Weighted cluster bounds for the Hubbard model with exchange on the square lattice of plaquettes at n = 7/8

Spin-½ electrons move on an infinite two-dimensional lattice with sites A, B, C and D in each cell. Each cell's bonds, with the far end's cell offset in brackets, are of two types:
  α (in plaquettes): A–B, A–C, B–D, C–D, with t = 1, J = 1
  β (between plaquettes): B–A(1,0), D–C(1,0), C–A(0,1), D–B(0,1), with t = 0.7, J = 0.49
Each site has four bonds.

  H = Σ_bonds [−t T_ij + J S_i·S_j] + Σ_sites U d_i,

with T_ij = Σ_σ (c†_iσ c_jσ + h.c.), n_i = n_i↑ + n_i↓, d_i = n_i↑ n_i↓ and S_i the spin at i. Here U = 6. There are n = 7/8 electrons per site, or 7/2 per cell, and e is the ground-state energy per site. How well do clusters of 2 to 8 sites bound e from below?

Bounds are rounded outwards (lower ones down, upper ones up), and levels are rounded down unless marked “about”. Unless stated otherwise, gaps and percentages come from the printed numbers.

Single bonds. Sharing each site's terms equally among its bonds writes H − μ Σ n_i, with μ = −1.6, as a sum of two-site operators h.
  α, 4 per cell: h = −T_12 + S_1·S_2 + 1.5(d_1 + d_2) + 0.4(n_1 + n_2). Its covalent and even ionic singlets form [[0.05, −2], [−2, 2.3]]. With N = 0 to 4 electrons the lowest levels are 0, −0.6, 1.175 − 0.125√337 ≥ −1.1197, 1.7 and 4.6.
  β, 4 per cell: h = −0.7 T_12 + 0.49 S_1·S_2 + 1.5(d_1 + d_2) + 0.4(n_1 + n_2). Its covalent and even ionic singlets form [[0.4325, −1.4], [−1.4, 2.3]]. The levels are 0, −0.3, −0.3166, 2 and 4.6.
A cell has ⟨Σ n_i⟩ = 3.5, so e ≥ [4 × (−1.1197) + 4 × (−0.3166) − 1.6 × 3.5]/4 = −2.8363.

Upper bounds come from trial states. Uncorrelated sites, filled at random so as to minimize just the on-site terms, have energy 0. A Hartree–Fock state in a tripled cell (local spins up to 0.45, a net spin of 0.02 per site, densities that differ by up to 0.54 on equivalent sites) gives e ≤ −0.7737. Separate strips holding 7/8 of the bonds, in matrix-product states of bond dimension 120, give e ≤ −0.9731. A gap is the distance from a lower bound to −0.9731, relative to the energy 0.9731 gained over the uncorrelated sites.

Anderson's clusters. Averaging a ground state over the lattice's symmetries keeps its energy and gives equivalent terms equal means. All sites are equivalent. So if a cluster operator h has the same total coefficient, for each type of term, as one cell of H − μ Σ n_i, then 4e − 3.5μ = ⟨h⟩, which is at least the lowest level λ of h over all sectors of particle number and Sᶻ. Each bound has its own best μ, and a cluster's means refer to a mixture of the lowest states of h with the right density. The table gives the lower bound on e when each total is shared equally, and when the shares are optimized. Sites are named by position, so B10 is site B of cell (1,0).
row | sites | shape | bonds | largest sector | equal weights | optimized | gap | seconds
(a) | B00 D00 A10 | path | 1α 1β | 9 | −2.1436 | −2.0803 | 114% | <0.1
(b) | B00 D00 A10 C10 | 4-ring | 2α 2β | 36 | −1.6933 | −1.6933 | 74% | <0.1
(c) | A00 B00 D00 A10 | star | 2α 1β | 36 | −1.6890 | −1.5989 | 64% | <0.1
(d) | A00 B00 C00 D00 A01 | 4-ring, one dangling site | 4α 1β | 100 | −1.8337 | −1.5482 | 59% | 0.2
(e) | B00 C00 D00 B01 C10 | star | 2α 2β | 100 | −1.5010 | −1.3781 | 42% | 0.1
(f) | A00 B00 C00 D00 A01 B01 | two 4-rings | 5α 2β | 400 | −1.4707 | −1.3645 | 40% | 0.3
(g) | A00 B00 C00 D00 B01 C10 | 4-ring, two dangling sites | 4α 2β | 400 | −1.4777 | −1.3018 | 34% | 0.4
(h) | A00 B00 C00 D00 A01 B01 C01 | two 4-rings, one dangling site | 6α 2β | 1225 | −1.5520 | −1.3371 | 37% | 2
(i) | A00 B00 C00 D00 A01 B01 C10 | two 4-rings, one dangling site | 5α 3β | 1225 | −1.4147 | −1.2506 | 29% | 2
(j) | A00 B00 C00 D00 A01 B01 C01 D01 | three 4-rings | 8α 2β | 4900 | −1.5697 | −1.3223 | 36% | 4
(k) | B01 D01 C10 A11 B11 C11 D11 A12 | two 4-rings, two dangling sites | 5α 4β | 4900 | −1.3967 | −1.2309 | 26% | 9
With equal weights (d), (h) and (j) each lose to some smaller cluster. Optimized, (e) with 5 sites beats every equal-weight row. At equal size, optimized (c) beats (b), (e) beats (d), (g) beats (f) and (k) beats (j) despite having fewer bonds.

Number the sites as listed, from 1. Row (a) has bonds α 12, β 13. Its optimized weights, at μ = 0.48, round to
  h = −4 T_12 − 2.8 T_13 + 4 S_1·S_2 + 1.96 S_1·S_3 + 12.98 d_1 + 7.19 d_2 + 3.83 d_3 − 0.81 n_1 + 0.03 n_2 − 1.14 n_3.
With 0, 1, 2, … electrons the lowest levels are about 0.00, −5.50, −9.999, −10.002, −6.88, 5.26, 20.16. The proved minimum gives e ≥ [−10.0020 + 0.48 × 3.5]/4 = −2.0805. A separate certificate, not shown, has less rounded coefficients, and its own minimum over all particle numbers gives −2.0803.

Row (e) has bonds α 13 23, β 34 35. Its optimized weights, at μ = 0.87, round to
  h = −4(T_13 + T_23)/2 − 2.8(T_34 + T_35)/2 + 4(S_1·S_3 + S_2·S_3)/2 + 1.96(S_3·S_4 + S_3·S_5)/2 + 5.82(d_1 + d_2)/2 + 17.42 d_3 + 0.76(d_4 + d_5)/2 − 0.12(n_1 + n_2)/2 − 3.37 n_3 + 0.01(n_4 + n_5)/2.
The levels are about 0.00, −5.54, −8.565, −8.563, −8.549, −8.555, −8.08, −7.20, −4.39, 2.06, 17.04. The proved minimum gives e ≥ [−8.5654 + 0.87 × 3.5]/4 = −1.3801. A separate certificate with less rounded coefficients gives −1.3781.

Row (f) has bonds α 12 13 24 34 56, β 35 46. Its optimized weights, at μ = 0.22, round to
  h = −0.3 T_12 − 1.08(T_13 + T_24)/2 − 1.52 T_34 − 1.1 T_56 − 2.8(T_35 + T_46)/2 + 0.08 S_1·S_2 + 2(S_1·S_3 + S_2·S_4)/2 + 1.8 S_3·S_4 + 0.12 S_5·S_6 + 1.96(S_3·S_5 + S_4·S_6)/2 + 2.59(d_1 + d_2)/2 + 11.17(d_3 + d_4)/2 + 10.24(d_5 + d_6)/2 + 0.06(n_1 + n_2)/2 − 0.11(n_3 + n_4)/2 − 0.83(n_5 + n_6)/2.
The levels are about 0.00, −3.00, −5.68, −6.06, −6.225, −6.228, −6.229, −4.60, −2.86, 2.11, 6.60, 14.25, 22.24. The proved minimum gives e ≥ [−6.2290 + 0.22 × 3.5]/4 ≥ −1.3648. A separate certificate with less rounded coefficients gives −1.3645.

Row (g) has bonds α 12 13 24 34, β 45 46. In its certificate, at μ = 0.74, h is the sum over rows of the coefficient times the average of the operators.
operators | equal share | mean at equal shares (uncertified) | optimized coefficient, rounded
T_ij on α bonds, total −4:
  T_12, T_13 | 1/2 | 0.87 | −1.03
  T_24, T_34 | 1/2 | 0.45 | −2.97
d_i, total 24:
  d_1 | 1/6 | 0.07 | 2.16
  d_2, d_3 | 1/3 | 0.05 | 5.72
  d_4 | 1/6 | 0.10 | 13.15
  d_5, d_6 | 1/3 | 0.03 | 2.97
S_i·S_j on α bonds, total 4:
  S_1·S_2, S_1·S_3 | 1/2 | −0.40 | 0.08
  S_2·S_4, S_3·S_4 | 1/2 | −0.13 | 3.92
n_i, total −2.96:
  n_1 | 1/6 | 0.98 | −0.12
  n_2, n_3 | 1/3 | 0.99 | −0.43
  n_4 | 1/6 | 0.89 | −2.3
  n_5, n_6 | 1/3 | 0.70 | −0.11
The terms that leave no choice add −2.8(T_45 + T_46)/2 + 1.96(S_4·S_5 + S_4·S_6)/2.
The levels are about 0.00, −4.33, −7.18, −7.62, −7.797, −7.796, −7.797, −6.33, −4.41, −2.19, 0.51, 6.36, 18.08. The proved minimum gives e ≥ [−7.7972 + 0.74 × 3.5]/4 = −1.3018. Equal weights let ⟨T_12⟩ exceed ⟨T_24⟩ by 0.42, and the optimum brings both to about 0.71.

Reweighting (g) gains 0.1759, or 35% of its gap at equal weights. By the unrounded bounds of separate runs, reweighting only S_i·S_j gives 56% of that gain, only T_ij gives 19%, only d_i gives 18% and only n_i gives 10%. Reweighting all but S_i·S_j gives 80%, all but T_ij gives 77%, all but d_i gives 73% and all but n_i gives 92%.

The gap 0.3287 of (g) splits among the terms of H by the difference of their uncertified means:
term | coefficient per site | mean in the bound | in the best trial state | part of the gap
T_ij on α bonds | −1 | 0.7065 | 0.6654 | 0.041
T_ij on β bonds | −0.7 | 0.7383 | 0.2247 | 0.360
d_i | 6 | 0.0465 | 0.0341 | −0.074
S_i·S_j on α bonds | 1 | −0.2533 | −0.3323 | −0.079
S_i·S_j on β bonds | 0.49 | −0.2120 | −0.0460 | 0.081

Result: −1.2309 ≤ e ≤ −0.9731, a gap of 26%. The lower bound comes from row (k), by a separate certificate that is not shown. The best mean-field energy found, −0.7737, is too high by 0.1994 to 0.4572.